The ground-state spin of Cr₈ as an 8-site fragment of the face-centred cubic lattice

All 8 sites are Cr³⁺ (s = 3/2). H = Σ J Sᵢ·Sⱼ over 10 bonds (model values, cm⁻¹):
J = 12 on 1–3, 1–5, 2–6, 2–8, 3–5, 3–6, 4–6, 5–7, 5–8, 6–8
Without diagonalizing, which total spin from 0 to 12 has the least energy E(S)? M is the total Sᶻ.

Bounds are rounded outwards (lower ones down, upper ones up). Differences and the percentage come from the printed bounds.

Lieb–Mattis fails on the loop 1–3–5–1, with its 3 antiferromagnetic bonds. A best collinear state turns 2, 3, 4, 5 down and frustrates 3–5, 6–8, for an energy −270 + 2×54 = −162 and |M| = 0. Others tie with it at |M| = 3 and 6.

S(A) sums the spins on the sites A, and a ⊗ b → c gives the sizes of two spins and of their sum. In a coupled state Sᵢ acts as gᵢS(A) (projection theorem), with g = 1 at first. Joining A to B adds the energy K times the product S(A)·S(B), where K = Σ J gᵢgⱼ over the bonds between them:
  Align S(3,4) to 3: g = 1/2.
  Align S(7,8) to 3: g = 1/2.
  S(3,4) with S₆, 3 ⊗ 3/2 → 3/2: product (3.75 − 12 − 3.75)/2 = −6, K = 2×12×(1/2) = 12, energy −72; g scales by (12 − 6)/3.75 = 8/5 and −3/5.
  S₁ with S(3,4,6), 3/2 ⊗ 3/2 → 1: product (2 − 3.75 − 3.75)/2 = −2.75, K = 12×(4/5) = 9.6, energy −26.4; g scales by 1/2 and 1/2.
  S₂ with S(7,8), 3/2 ⊗ 3 → 3/2: product (3.75 − 3.75 − 12)/2 = −6, K = 12×(1/2) = 6, energy −36; g scales by (3.75 − 6)/3.75 = −3/5 and 8/5.
  S(1,3,4,6) with S(2,7,8), 1 ⊗ 3/2 → 5/2: product (8.75 − 2 − 3.75)/2 = 1.5, K = 12×(−3/5)×(−3/10) + 12×(−3/10)×(4/5) = −0.72, energy −1.08; g scales by (2 + 1.5)/8.75 = 2/5 and 3/5.
  S(1,2,3,4,6,7,8) with S₅, 5/2 ⊗ 3/2 → 1: product (2 − 8.75 − 3.75)/2 = −5.25, K = 12×(1/5) + 12×(4/25) + 2×12×(12/25) = 15.84, energy −83.16.
So min E ≤ −72 − 26.4 − 36 − 1.08 − 83.16 = −218.64, with S = 1. A matrix-product state certifies E(2) ≤ −236.57. Any sector with a lower bound above that is out.

Split H − 18M into solvable pieces, whose minima add up to a lower bound. M′ is a piece's own M:
  12 S₅·S(7,8) is least at 3/2 ⊗ 3 → 3/2: 12×(−6) = −72; likewise S₆·S(3,4)
  6 S(1,3,5)² − 18M′ is least at spin 1/2: 6×0.75 − 18×(1/2) = −4.5; likewise S(2,6,8)²
The pieces' fields total 18 on 1, 2, 3, 5, 6, 8; 0 on 4, 7. The field missing on single spins costs at most 2×18×(3/2) = 54. Subtract the squares' s(s+1) terms, 135. The sum is −2×72 − 2×4.5 − 54 − 135 = −342, so at M = S, E(S) ≥ −342 + 18S. That reaches −236.57 at S ≈ 5.86, and excludes S ≥ 6.

A moment bound minimizes ⟨H⟩ requiring only ⟨O†O⟩ ≥ 0 for spin polynomials O of a given degree (at degree 3, scalars and vectors on connected sites), and that S² acts as S(S+1) in the moments used. Optimality adds two facts about a sector's lowest state: ⟨[H, Sᵢ·Sⱼ×Sₖ]⟩ = 0, and ⟨[O, [H, O]]⟩ ≥ 0 for O = Σ c Sᵢ·Sⱼ. Certified bounds on E(S) (costs are for S = 2), with a dash where one wasn't run:
S | multiplets | degree 1 (16 moments, <0.1 s) ≥ | degree 2 (230, 0.1 s) ≥ | + optimality (230, 0.2 s) ≥ | + degree 3 (812, 0.8 s) ≥ | trial ≤
0 | 364 | −293.71 | −235.39 | – | – | –
1 | 1000 | −307.42 | −239.86 | −239.07 | −236.08 | −235.14
2 | 1400 | −313.29 | −241.35 | −240.71 | −237.61 | −236.57
3 | 1505 | −314.98 | −238.48 | −237.89 | −234.99 | −233.83
4 | 1351 | −312.25 | −230.82 | – | – | –
5 | 1044 | −304.88 | −217.91 | – | – | –
The spins not listed are already excluded.

Degree 1 removes none; degree 2 removes S = 0, 4 and 5; optimality removes none; degree 3 removes S = 1 and 3. E(2) is enclosed to 1.04 cm⁻¹ (0.44% of 236.57). So the ground state has S = 2, and not the collinear 0, 3 or 6. The lowest level of another spin lies between −236.08 + 236.57 = 0.49 and −235.14 + 237.61 = 2.47 cm⁻¹ higher.

Uncertified mean ⟨Sᶻᵢ⟩ at M = S = 2 in the last relaxation (trial state in brackets): −0.07 (−0.07) on {1,2}, 0.82 (0.83) on {3,8}, 1.03 (1.03) on {4,7}, −0.79 (−0.79) on {5,6}. Over all sites they add up to M, apart from rounding.